Ising model on the three-layer fcc(111) film, with J₁, J₁′, J₁″, J₂, J₃′ and J₃″

The infinite three-layer fcc(111) film consists of the integer points (x, y, z) with x − y ≡ z mod 3 and z = 0, 2 (type A) or 1 (type B), with metric R² = x² + xy + y² + 2z². Each site has a spin σ = ±1, and H = Σ J σᵢσⱼ, counting each pair once, with couplings labelled by symmetry class.

class | R² | example | pairs per site
1 | 3 | (0,0,0) to (1,1,0), A–A | 2
1′ | 3 | (0,0,0) to (1,0,1), A–B | 2
1″ | 3 | (1,0,1) to (0,2,1), B–B | 1
2 | 6 | (0,0,0) to (0,2,1), A–B | 2
3′ | 9 | (0,0,0) to (3,0,0), A–A, Δz = 0 | 2
3″ | 9 | (0,0,0) to (0,1,2), A–A, Δz = ±2 | 1

Bound the ground-state energy per site, E₀, for (J₁, J₁′, J₁″, J₂, J₃′, J₃″) = (6, −4, −5, −6, 2, −6), (4, 4, 3, 1, −1, −3), (5, −1, 4, 1, −3, 3) and (−5, −2, 1, 1, 5, 5).

With spatial averages C = ⟨σᵢσⱼ⟩, the energy per site is E = 2J₁C₁ + 2J₁′C₁′ + J₁″C₁″ + 2J₂C₂ + 2J₃′C₃′ + J₃″C₃″. An inequality that holds in every state of a small cluster can be averaged over all the cluster's symmetry images. That makes it a linear constraint on these moments in any configuration, periodic or not. Below, a, b, c, … are the values on a cluster's sites, in order, and brackets give the classes of their pairs. Each step adds a constraint that the last optimum violates, and minimizes E again. The steps were picked from a wider search, with the final certificate known.

For (6, −4, −5, −6, 2, −6), E = 12C₁ − 8C₁′ − 5C₁″ − 12C₂ + 4C₃′ − 6C₃″. Term by term, E ≥ −47 at the moments (C₁, C₁′, C₁″, C₂, C₃′, C₃″) = (−1, 1, 1, 1, −1, 1).
On the right triangle a (0,0,0), b (1,1,0), c (0,2,1) [ab in class 1; bc in 1′; ac in 2], ⟨(a+b−c)²⟩ = 3 + 2C₁ − 2C₁′ − 2C₂ ≥ 1, as the sum is odd, so L₁ = 1 + C₁ − C₁′ − C₂ ≥ 0. It was −2 at the last optimum; now linear programming gives E ≥ −31 at (−1, −1, 1, 1, −1, 1).
On the triangle a (0,0,0), b (1,1,0), c (0,1,2) [ab in 1; ac, bc in 3″], (a+b−c)² ≥ 1 gives L₂ = 1 + C₁ − 2C₃″ ≥ 0. It was −2; now E ≥ −25 at (−1, −1, 1, 1, −1, 0).
On (0,0,0), (3,0,0), (0,3,0) [all pairs in class 3′], (a+b+c)² ≥ 1 gives L₃ = 1 + 3C₃′ ≥ 0. It was −2; now E ≥ −67/3 at (−1, −1, 1, 1, −1/3, 0).
On (0,0,0), (1,0,1), (0,2,1) [ab in 1′; bc in 1″; ac in 2], (a+b−c)² ≥ 1 gives L₄ = 1 + C₁′ − C₁″ − C₂ ≥ 0. It was −2; now E ≥ −61/3 at (1, 1, 1, 1, −1/3, 1).
On (0,0,0), (3,0,0), (1,0,1) [ac in 1′; bc in 2; ab in 3′], (a+b−c)² ≥ 1 gives L₅ = 1 − C₁′ − C₂ + C₃′ ≥ 0. It was −4/3; now E ≥ −19 at (−1/3, 1/3, 1, 1/3, −1/3, 1/3).
On a (0,0,0), b (1,1,0), c (−1,2,0), d (1,0,1), e (0,1,2) [ab, ac, bc in 1; ad, bd, de in 1′; cd in 2; ae, be, ce in 3″], ⟨(a+b+c−d−e)²⟩ = 5 + 6C₁ − 2C₁′ − 2C₂ − 6C₃″ ≥ 1, so L₆ = 2 + 3C₁ − C₁′ − C₂ − 3C₃″ ≥ 0. It was −2/3; now E ≥ −53/3 at (−1/3, 1/3, 1, 1/3, −1/3, 1/9).
On a (2,−1,0), b (0,0,0), c (3,0,0), d (1,1,0), e (1,0,1) [ab, ac, ad, bd, cd in 1; ae, be, de in 1′; ce in 2; bc in 3′], ⟨(a+b+c+d−e)²⟩ = 5 + 10C₁ − 6C₁′ − 2C₂ + 2C₃′ ≥ 1, so L₇ = 2 + 5C₁ − 3C₁′ − C₂ + C₃′ ≥ 0. It was −4/3; now E ≥ −17 at (0, 1/2, 1, 1/2, 0, 1/3).
The certificate is E + 17 = (7/2)L₁ + (5/2)L₄ + (7/2)L₅ + 2L₆ + (1/2)L₇ + (5/2)(1 − C₁″), in which no term is negative. From above, a search of periodic cells suggests σ = −1 only at (0,0,0), (0,1,2), with periods (2,2,0), (−2,4,0) (12-site cell). Per cell 12 of 24, 6 of 24, 0 of 12, 6 of 24, 12 of 24 and 4 of 12 pairs are antiparallel, which matches the optimum, so E₀ = −17.
Relative to the ordering energy (a uniformly random configuration’s energy minus this one’s), 17, the gap went 176%, 82%, 47%, 31%, 20%, 12%, 3.9%, 0, and dropping one constraint reopens it to 16% (L₁), 20% (L₄), 20% (L₅), 5.9% (L₆) or 3.9% (L₇). For general couplings the multipliers are (2J₃″ − 6J₁ − 15J₁′ − 15J₂ − 30J₃′)/12 on L₁, (6J₁ + 15J₁′ − 9J₂ + 6J₃′ + 2J₃″)/12 on L₄, (18J₃′ − 6J₁ − 3J₁′ − 3J₂ − 2J₃″)/12 on L₅, −J₃″/3 on L₆, (6J₁ + 3J₁′ + 3J₂ + 6J₃′ + 2J₃″)/12 on L₇ and (9J₂ − 6J₁ − 15J₁′ − 12J₁″ − 6J₃′ − 2J₃″)/12 on (1 − C₁″). Varying J₂ alone, the proof holds for −8 ≤ J₂ ≤ −16/5. Below −8 the structure is beaten by σ = +1 everywhere, with moments (1, 1, 1, 1, 1, 1).

For (4, 4, 3, 1, −1, −3), E = 8C₁ + 8C₁′ + 3C₁″ + 2C₂ − 2C₃′ − 3C₃″. With L₁ to L₇, E ≥ −23 at (−1, −1, −1, −1, 1, 0).
On (0,0,0), (1,1,0), (1,0,1) [ab in 1; ac, bc in 1′], (a+b+c)² ≥ 1 gives L₈ = 1 + C₁ + 2C₁′ ≥ 0. It was −2; now E ≥ −190/13 at (−11/13, −1/13, −1, −1, 1, 1/13).
On the sites of L₅, (b+c−a)² ≥ 1 gives L₉ = 1 − C₁′ + C₂ − C₃′ ≥ 0. It was −12/13; now E ≥ −88/7 at (−5/7, −1/7, −1, −1, 1/7, 1/7).
On (2,−1,0), (0,0,0), (1,1,0) [all pairs in class 1], (a+b+c)² ≥ 1 gives L₁₀ = 1 + 3C₁ ≥ 0. It was −8/7; now E ≥ −12 at (−1/3, −1/3, −1, −1, 1/3, 1/3).
On (0,0,0), (0,−1,1), (1,0,1) [ab, ac in 1′; bc in 1″], (a+b+c)² ≥ 1 gives L₁₁ = 1 + 2C₁′ + C₁″ ≥ 0. It was −2/3; now E ≥ −10 at (−1/3, −1/3, −1/3, −1, 1/3, 1/3).
On a (0,0,0), b (1,1,0), c (−1,2,0), d (1,0,1), e (0,2,1) [ab, ac, bc in 1; ad, bd, be, ce in 1′; de in 1″; ae, cd in 2], ⟨(a+b+c+d+e)²⟩ = 5 + 6C₁ + 8C₁′ + 2C₁″ + 4C₂ ≥ 1, so L₁₂ = 2 + 3C₁ + 4C₁′ + C₁″ + 2C₂ ≥ 0. It was −8/3; now E ≥ −26/3 at (−1/3, −1/3, −1/3, 1/3, 1, 1/3).
On the sites of L₅, (a−b+c)² ≥ 1 gives L₁₃ = 1 + C₁′ − C₂ − C₃′ ≥ 0. It was −2/3, but (−1/3, 0, −1, 0, 1, 1/3) still reaches −26/3.
On a (0,0,0), b (1,1,0), c (−1,2,0), d (1,0,1), e (−1,1,1), f (0,2,1), g (0,1,2) [ab, ac, bc in 1; ad, ae, bd, bf, ce, cf, dg, eg, fg in 1′; de, df, ef in 1″; af, be, cd in 2; ag, bg, cg in 3″], ⟨(a+b+c+d+e+f−g)²⟩ = 7 + 6C₁ + 6C₁′ + 6C₁″ + 6C₂ − 6C₃″ ≥ 1, so L₁₄ = 1 + C₁ + C₁′ + C₁″ + C₂ − C₃″ ≥ 0. It was −2/3; now E ≥ −22/3 at (−1/3, −1/3, −1/3, 1/3, 1/3, 1/3).
The certificate is E + 22/3 = (1/2)L₂ + (5/6)L₁₀ + L₁₂ + 2L₁₃ + 2L₁₄. Take σ = −1 only where y + 2z ≡ 0, 1 mod 4 (12-site cell). Per cell 16 of 24, 16 of 24, 8 of 12, 8 of 24, 8 of 24 and 4 of 12 pairs are antiparallel, which matches the optimum, so E₀ = −22/3.
Relative to the ordering energy, 22/3, the gap went 214%, 99%, 71%, 64%, 36%, 18%, 18%, 0, and dropping one constraint reopens it to 1.8% (L₂), 6.6% (L₁₀), 9.1% (L₁₂), 18% (L₁₃) or 18% (L₁₄). The simpler choice of σ = −1 only where 3x + z ≡ 0, 1, 2, 7 mod 9 (9-site cell) has moments (−1/3, −1/9, −1/3, −1/9, 1, 1/9), so the certificate's nonzero term is L₂ = 4/9, and it lies (1/2)·(4/9) = 2/9 above the lower bound.

For (5, −1, 4, 1, −3, 3), E = 10C₁ − 2C₁′ + 4C₁″ + 2C₂ − 6C₃′ + 3C₃″. With L₁ to L₁₄, E ≥ −49/3 at (−1/3, 1/3, −1, 1/3, 1, −1).
On (1,0,1), (2,1,1), (0,2,1) [all pairs in class 1″], (a+b+c)² ≥ 1 gives L₁₅ = 1 + 3C₁″ ≥ 0. It was −2; now E ≥ −41/3 at (−1/3, 1/3, −1/3, 1/3, 1, −1).
On the sites of L₂, (a+b+c)² ≥ 1 gives L₁₆ = 1 + C₁ + 2C₃″ ≥ 0. It was −4/3; now E ≥ −35/3 at (−1/3, 1/3, −1/3, 1/3, 1, −1/3).
On (0,0,0), (0,3,0), (0,1,2) [ab in 3′; ac in 3″; bc in a further class 4′, with R² = 12], (a−b+c)² ≥ 1 gives 1 − C₃′ + C₃″ − C₄′ ≥ 0. On a (2,−1,0), b (0,0,0), c (1,1,0), d (2,0,2), e (0,1,2) [ab, ac, bc, de in 1; ad, be, cd, ce in 3″; ae, bd in 4′], ⟨(a+b+c+d+e)²⟩ = 5 + 8C₁ + 8C₃″ + 4C₄′ ≥ 1, so 1 + 2C₁ + 2C₃″ + C₄′ ≥ 0. Adding these two cancels C₄′ and leaves L₁₇ = 2 + 2C₁ − C₃′ + 3C₃″ ≥ 0. It was −2/3; now E ≥ −11 at (−1/3, 1/3, −1/3, 1/3, 1, −1/9).
The certificate is E + 11 = 2L₉ + (8/3)L₁₀ + (4/3)L₁₅ + L₁₇ + 3(1 − C₃′). Take σ = −1 only where 3x + z ≡ 0, 1, 2, 3 mod 9 (9-site cell). Per cell 12 of 18, 9 of 18, 6 of 9, 9 of 18, 0 of 18 and 5 of 9 pairs are antiparallel, and the moments are (−1/3, 0, −1/3, 0, 1, −1/9), so E₀ = −11.
Relative to the ordering energy, 11, the gap went 48%, 24%, 6.1%, 0, and dropping one constraint reopens it to 32% (L₉), 18% (L₁₀), 24% (L₁₅) or 6.1% (L₁₇). In this structure (1,0,1) and its periodic copies can each change at no cost, and no two share a term, so the residual entropy is at least (1/9) ln 2 per site.

For (−5, −2, 1, 1, 5, 5), E = −10C₁ − 4C₁′ + C₁″ + 2C₂ + 10C₃′ + 5C₃″. With L₁ to L₁₇, E ≥ −70/3 at (1, 1, −1/3, −1/3, −1/3, −1).
On (0,0,0), (3,0,0), (1,1,0) [ac, bc in 1; ab in 3′], (a+b−c)² ≥ 1 gives L₁₈ = 1 − 2C₁ + C₃′ ≥ 0. It was −4/3; now E ≥ −15 at (1/3, 1, −1/3, −1/3, −1/3, −2/3).
On (0,0,0), (1,0,1), (0,1,2) [ab, bc in 1′; ac in 3″], (a−b+c)² ≥ 1 gives L₁₉ = 1 − 2C₁′ + C₃″ ≥ 0. It was −5/3; now E ≥ −13 at (1/3, 1/6, −1/3, −1, −1/3, −2/3).
On (0,0,0), (0,2,1), (0,1,2) [bc in 1′; ab in 2; ac in 3″], (a+b+c)² ≥ 1 gives L₂₀ = 1 + C₁′ + C₂ + C₃″ ≥ 0. It was −1/2; now E ≥ −12 at (1/3, 1/3, −1/3, −1, −1/3, −1/3).
On a (2,−1,0), b (0,0,0), c (3,0,0), d (2,2,0), e (0,3,0) [ab, ac, cd, de in 1; ad, bc, be, ce in 3′; ae, bd in a further class 4, with R² = 12], ⟨(b+c+e−a−d)²⟩ = 5 − 8C₁ + 8C₃′ − 4C₄ ≥ 1, so 1 − 2C₁ + 2C₃′ − C₄ ≥ 0. On a (1,−2,0), b (0,0,0), c (3,0,0), d (−1,2,0), e (1,0,1) [ab, bd in 1; be in 1′; ae, ce, de in 2; bc in 3′; ac, ad, cd in 4], ⟨(a−b+c+d+e)²⟩ = 5 − 4C₁ − 2C₁′ + 6C₂ − 2C₃′ + 6C₄ ≥ 1, so 2 − 2C₁ − C₁′ + 3C₂ − C₃′ + 3C₄ ≥ 0. Adding these two with weights 3 and 1 cancels C₄ and leaves L₂₁ = 5 − 8C₁ − C₁′ + 3C₂ + 5C₃′ ≥ 0. It was −8/3; now E ≥ −34/3 at (1/3, 1/6, −1/3, −1/6, −1/3, −2/3).
On the sites of L₁₄, ⟨(a+b+c−d−e−f+3g)²⟩ = 15 + 6C₁ − 30C₁′ + 6C₁″ − 6C₂ + 18C₃″ ≥ 1, so L₂₂ = 7 + 3C₁ − 15C₁′ + 3C₁″ − 3C₂ + 9C₃″ ≥ 0. It was −1; now E ≥ −89/8 at (1/3, 5/48, −1/3, −3/16, −1/3, −2/3).
On (0,0,0), (0,3,0), (0,1,2) [ab in 3′; ac in 3″; bc in 4′], (a+b+c)² ≥ 1 gives 1 + C₃′ + C₃″ + C₄′ ≥ 0. On a (0,0,0), b (3,0,0), c (1,1,0), d (0,3,0), e (1,0,1) [ac, bc, cd in 1; ae, ce in 1′; be in 2; de in a further class 3, with R² = 9; ab, ad, bd in 3′], ⟨(a+b−c+d+e)²⟩ = 5 − 6C₁ + 2C₂ + 6C₃′ + 2C₃ ≥ 1, so 2 − 3C₁ + C₂ + 3C₃′ + C₃ ≥ 0. On a (0,0,0), b (1,1,0), c (0,−1,1), d (1,−1,2), e (2,0,2) [ab, de in 1; ac, cd in 1′; bc, ce in 3; ad, be in 3″; ae, bd in 4′], ⟨(a−b+c+d−e)²⟩ = 5 − 4C₁ + 4C₁′ + 4C₃″ − 4C₃ − 4C₄′ ≥ 1, so 1 − C₁ + C₁′ + C₃″ − C₃ − C₄′ ≥ 0. Adding these three cancels C₃ and C₄′ and leaves L₂₃ = 4 − 4C₁ + C₁′ + C₂ + 4C₃′ + 2C₃″ ≥ 0. It was −1/12; now E ≥ −364/33 at (1/3, 4/33, −1/3, −2/11, −1/3, −7/11).
On a (0,0,0), b (3,0,0), c (1,1,0), d (0,3,0), e (1,0,1) [ac, bc, cd in 1; ae, ce in 1′; be in 2; de in 3; ab, ad, bd in 3′], ⟨(a+b−c+d+e)²⟩ = 5 − 6C₁ + 2C₂ + 6C₃′ + 2C₃ ≥ 1, so 2 − 3C₁ + C₂ + 3C₃′ + C₃ ≥ 0. On a (2,−1,0), b (0,0,0), c (3,0,0), d (2,2,0), e (0,3,0) [ab, ac, cd, de in 1; ad, bc, be, ce in 3′; ae, bd in 4], ⟨(b+c+e−a−d)²⟩ = 5 − 8C₁ + 8C₃′ − 4C₄ ≥ 1, so 1 − 2C₁ + 2C₃′ − C₄ ≥ 0. On a (2,−1,0), b (−2,1,0), c (0,3,0), d (1,0,1), e (0,2,1) [ad, ce in 1′; de in 1″; ae, bd, be, cd in 3; ab, ac, bc in 4], ⟨(a+b+c−d−e)²⟩ = 5 − 4C₁′ + 2C₁″ − 8C₃ + 6C₄ ≥ 1, so 2 − 2C₁′ + C₁″ − 4C₃ + 3C₄ ≥ 0. Adding these three with weights 4, 3 and 1 cancels C₃ and C₄ and leaves L₂₄ = 13 − 18C₁ − 2C₁′ + C₁″ + 4C₂ + 18C₃′ ≥ 0. It was −10/33; now E ≥ −11 at (1/3, 1/6, 0, −1/6, −1/3, −2/3).
The certificate is E + 11 = (3/10)L₃ + (9/20)L₁₈ + (9/20)L₂₁ + (3/10)L₂₂ + (23/20)L₂₃ + (1/10)L₂₄. Take σ = −1 only where 2x − 5y ≡ 0, 1, 2, 5, 8, 9, 10, 12, 13, 17, 21, 22 mod 24 (24-site cell). Per cell 16 of 48, 20 of 48, 12 of 24, 28 of 48, 32 of 48 and 20 of 24 pairs are antiparallel, which matches the optimum, so E₀ = −11.
Relative to the ordering energy, 11, the gap went 112%, 36%, 18%, 9.1%, 3.0%, 1.1%, 0.28%, 0, and dropping one constraint reopens it to 0.56% (L₁₈), 1.3% (L₂₁), 1.7% (L₂₂), 0.087% (L₂₃) or 0.28% (L₂₄). Dropping just L₃ costs nothing. As C₃″ = −2/3 + (1/30)L₃ + (1/20)L₁₈ + (1/20)L₂₁ + (1/30)L₂₂ + (7/20)L₂₃ − (1/10)L₂₄, any configuration within ε of E₀ has −2/3 − ε ≤ C₃″ ≤ −2/3 + (7/23)ε.

The searches whose results were kept took 0.7 s.